Checking a proposed bound for a compass model in a field on a star with three arms

Each site has a spin ½ with Pauli matrices X, Y, Z, and a string is a product of these. A bound on the lowest eigenvalue E₀ is claimed by adding the numbered lines. Is the proof sound, and is the claim true?
  (a) H = −Y₁Y₂ − 2Z₁Z₃ − X₁X₄ − X₁ − X₂ − X₃ − X₄
    (1) −X₁ ≥ −1
    (2) −X₂ ≥ −1
    (3) −Y₁Y₂ − 2Z₁Z₃ − X₁X₄ ≥ −√6, as these anticommute
    (4) −X₃ ≥ −1
    (5) −X₄ ≥ −1
    Claim: E₀ ≥ −4 − √6
  (b) H = −X₁X₂ − Z₁Z₃ − Y₁Y₄ − 2Y₁ − 2Y₂ − 2Y₃ − 2Y₄
    (1) −2Y₁ − X₁X₂ − Z₁Z₃ − Y₁Y₄ ≥ −√7, as these anticommute
    (2) −2Y₂ ≥ −2
    (3) −2Y₃ ≥ −2
    (4) −2Y₄ ≥ −2
    Claim: E₀ ≥ −6 − √7
  (c) H = −3X₁X₂ − 3Z₁Z₃ − 2Y₁Y₄ − 2Y₁ − Y₂ − Y₃ − Y₄
    (1) −2Y₁ − 3X₁X₂ − 3Z₁Z₃ − 2Y₁Y₄ ≥ −√26, as these anticommute
    (2) −Y₂ ≥ −1
    (3) −Y₃ ≥ −1
    (4) −Y₄ ≥ −1
    Claim: E₀ ≥ −3 − √26
  (d) H = −2X₁X₂ − 2Y₁Y₃ − 2Z₁Z₄ − Y₁ − 2Y₂ − 2Y₃ − 2Y₄
    (1) −Y₁ − 2X₁X₂ − 2Y₁Y₃ − 2Z₁Z₄ ≥ −√13, as these anticommute
    (2) −2Y₂ ≥ −2
    (3) −2Y₃ ≥ −2
    (4) −2Y₄ ≥ −2
    Claim: E₀ ≥ −6 − √13

Proved bounds are rounded outwards (lower ones down, upper ones up). Percentages come from the rounded numbers as printed.

(a) Line by line:
(1) (−X₁)² = 1, so the minimum is −1.
(2) (−X₂)² = 1, so the minimum is −1.
(3) (−Y₁Y₂ − 2Z₁Z₃ − X₁X₄)² = 6, so the minimum is −√6.
(4) (−X₃)² = 1, so the minimum is −1.
(5) (−X₄)² = 1, so the minimum is −1.
The left sides add up to H. So the proof is sound, and E₀ ≥ −4 − √6 ≥ −6.4495.

For an upper bound, take these blocks side by side (unnormalized, with Z = 1 on ↑):
  4|↑↑↑⟩ + 2|↑↑↓⟩ + 5|↑↓↑⟩ + 3|↑↓↓⟩ + 3|↓↑↑⟩ + 5|↓↑↓⟩ + 2|↓↓↑⟩ + 4|↓↓↓⟩ on sites 1, 2 and 3, with ⟨X₁⟩ = 22/27, ⟨X₂⟩ = 26/27, ⟨X₃⟩ = 23/27, ⟨Y₁Y₂⟩ = 7/27, ⟨Z₁Z₃⟩ = 14/27
  |↑⟩ + |↓⟩ on site 4, with ⟨X₄⟩ = 1
A term's mean is the product of its parts' means in the blocks. This gives ⟨H⟩ = −7/27 − 2·(14/27) − 22/27 − 22/27 − 26/27 − 23/27 − 1 = −155/27 ≤ −5.7407.

Hence −6.4495 ≤ E₀ ≤ −5.7407, a gap of 12% of the trial energy's depth below the spectrum's mean (at 0). Numerically (uncertified) E₀ ≈ −5.7417, so the lower bound has over 99% of the slack.

(b) Line by line:
(1) Y₁ and Y₁Y₄ commute, and leave the cross term 2(−2Y₁)(−Y₁Y₄) = 4Y₄. The square is 7 + 4Y₄, so the minimum is −√11, not −√7.
(2) (−2Y₂)² = 4, so the minimum is −2.
(3) (−2Y₃)² = 4, so the minimum is −2.
(4) (−2Y₄)² = 4, so the minimum is −2.
The left sides add up to H. With line (1) corrected, the argument proves only E₀ ≥ −√11 − 2 − 2 − 2 = −6 − √11 ≥ −9.3167, against the claimed −6 − √7 ≈ −8.6458.

For an upper bound, take these blocks side by side:
  −5i|↑↑↑⟩ + 4|↑↑↓⟩ + 6|↑↓↑⟩ + 5i|↑↓↓⟩ + 5|↓↑↑⟩ + 6i|↓↑↓⟩ + 4i|↓↓↑⟩ − 5|↓↓↓⟩ on sites 1, 2 and 3, with ⟨Y₁⟩ = 49/51, ⟨Y₂⟩ = ⟨Y₃⟩ = 50/51, ⟨X₁X₂⟩ = ⟨Z₁Z₃⟩ = 10/51
  |↑⟩ + i|↓⟩ on site 4, with ⟨Y₄⟩ = 1
This gives ⟨H⟩ = −10/51 − 10/51 − 49/51 − 2·(49/51) − 2·(50/51) − 2·(50/51) − 2 = −469/51 ≤ −9.1960. That is below the claimed bound, so the claim is false.

Hence −9.3167 ≤ E₀ ≤ −9.1960, a gap of 1.3% of the trial energy's depth below the spectrum's mean (at 0). Numerically E₀ ≈ −9.1962, so the lower bound has over 99% of the slack.

(c) Line by line:
(1) Y₁ and Y₁Y₄ commute, and leave the cross term 2(−2Y₁)(−2Y₁Y₄) = 8Y₄. The square is 26 + 8Y₄, so the minimum is −√34, not −√26.
(2) (−Y₂)² = 1, so the minimum is −1.
(3) (−Y₃)² = 1, so the minimum is −1.
(4) (−Y₄)² = 1, so the minimum is −1.
The left sides add up to H. With line (1) corrected, the argument proves only E₀ ≥ −√34 − 1 − 1 − 1 = −3 − √34 ≥ −8.8310, against the claimed −3 − √26 ≈ −8.0990.

For an upper bound, take these blocks side by side:
  −2i|↑↑↑⟩ + |↑↑↓⟩ + 3|↑↓↑⟩ + 2i|↑↓↓⟩ + 2|↓↑↑⟩ + 3i|↓↑↓⟩ + i|↓↓↑⟩ − 2|↓↓↓⟩ on sites 1, 2 and 3, with ⟨Y₁⟩ = 7/9, ⟨Y₂⟩ = ⟨Y₃⟩ = 8/9, ⟨X₁X₂⟩ = ⟨Z₁Z₃⟩ = 4/9
  |↑⟩ + i|↓⟩ on site 4, with ⟨Y₄⟩ = 1
This gives ⟨H⟩ = −3·(4/9) − 3·(4/9) − 2·(7/9) − 2·(7/9) − 8/9 − 8/9 − 1 = −77/9 ≤ −8.5555. That is below the claimed bound, so the claim is false.

Hence −8.8310 ≤ E₀ ≤ −8.5555, a gap of 3.2% of the trial energy's depth below the spectrum's mean (at 0). Numerically E₀ ≈ −8.5574, so the lower bound has over 99% of the slack.

(d) Line by line:
(1) Y₁ and Y₁Y₃ commute, and leave the cross term 2(−Y₁)(−2Y₁Y₃) = 4Y₃. The square is 13 + 4Y₃, so the minimum is −√17, not −√13.
(2) (−2Y₂)² = 4, so the minimum is −2.
(3) (−2Y₃)² = 4, so the minimum is −2.
(4) (−2Y₄)² = 4, so the minimum is −2.
The left sides add up to H. With line (1) corrected, the argument proves only E₀ ≥ −√17 − 2 − 2 − 2 = −6 − √17 ≥ −10.1232, against the claimed −6 − √13 ≈ −9.6056.

For an upper bound, take these blocks side by side:
  −3i|↑↑↑⟩ + 2|↑↑↓⟩ + 4|↑↓↑⟩ + 3i|↑↓↓⟩ + 3|↓↑↑⟩ + 4i|↓↑↓⟩ + 2i|↓↓↑⟩ − 3|↓↓↓⟩ on sites 1, 2 and 4, with ⟨Y₁⟩ = 17/19, ⟨Y₂⟩ = ⟨Y₄⟩ = 18/19, ⟨X₁X₂⟩ = ⟨Z₁Z₄⟩ = 6/19
  |↑⟩ + i|↓⟩ on site 3, with ⟨Y₃⟩ = 1
This gives ⟨H⟩ = −2·(6/19) − 2·(17/19) − 2·(6/19) − 17/19 − 2·(18/19) − 2 − 2·(18/19) = −185/19 ≤ −9.7368. That is below the claimed bound, so the claim is false.

Hence −10.1232 ≤ E₀ ≤ −9.7368, a gap of 4.0% of the trial energy's depth below the spectrum's mean (at 0). Numerically E₀ ≈ −9.7446, so the lower bound has 98% of the slack.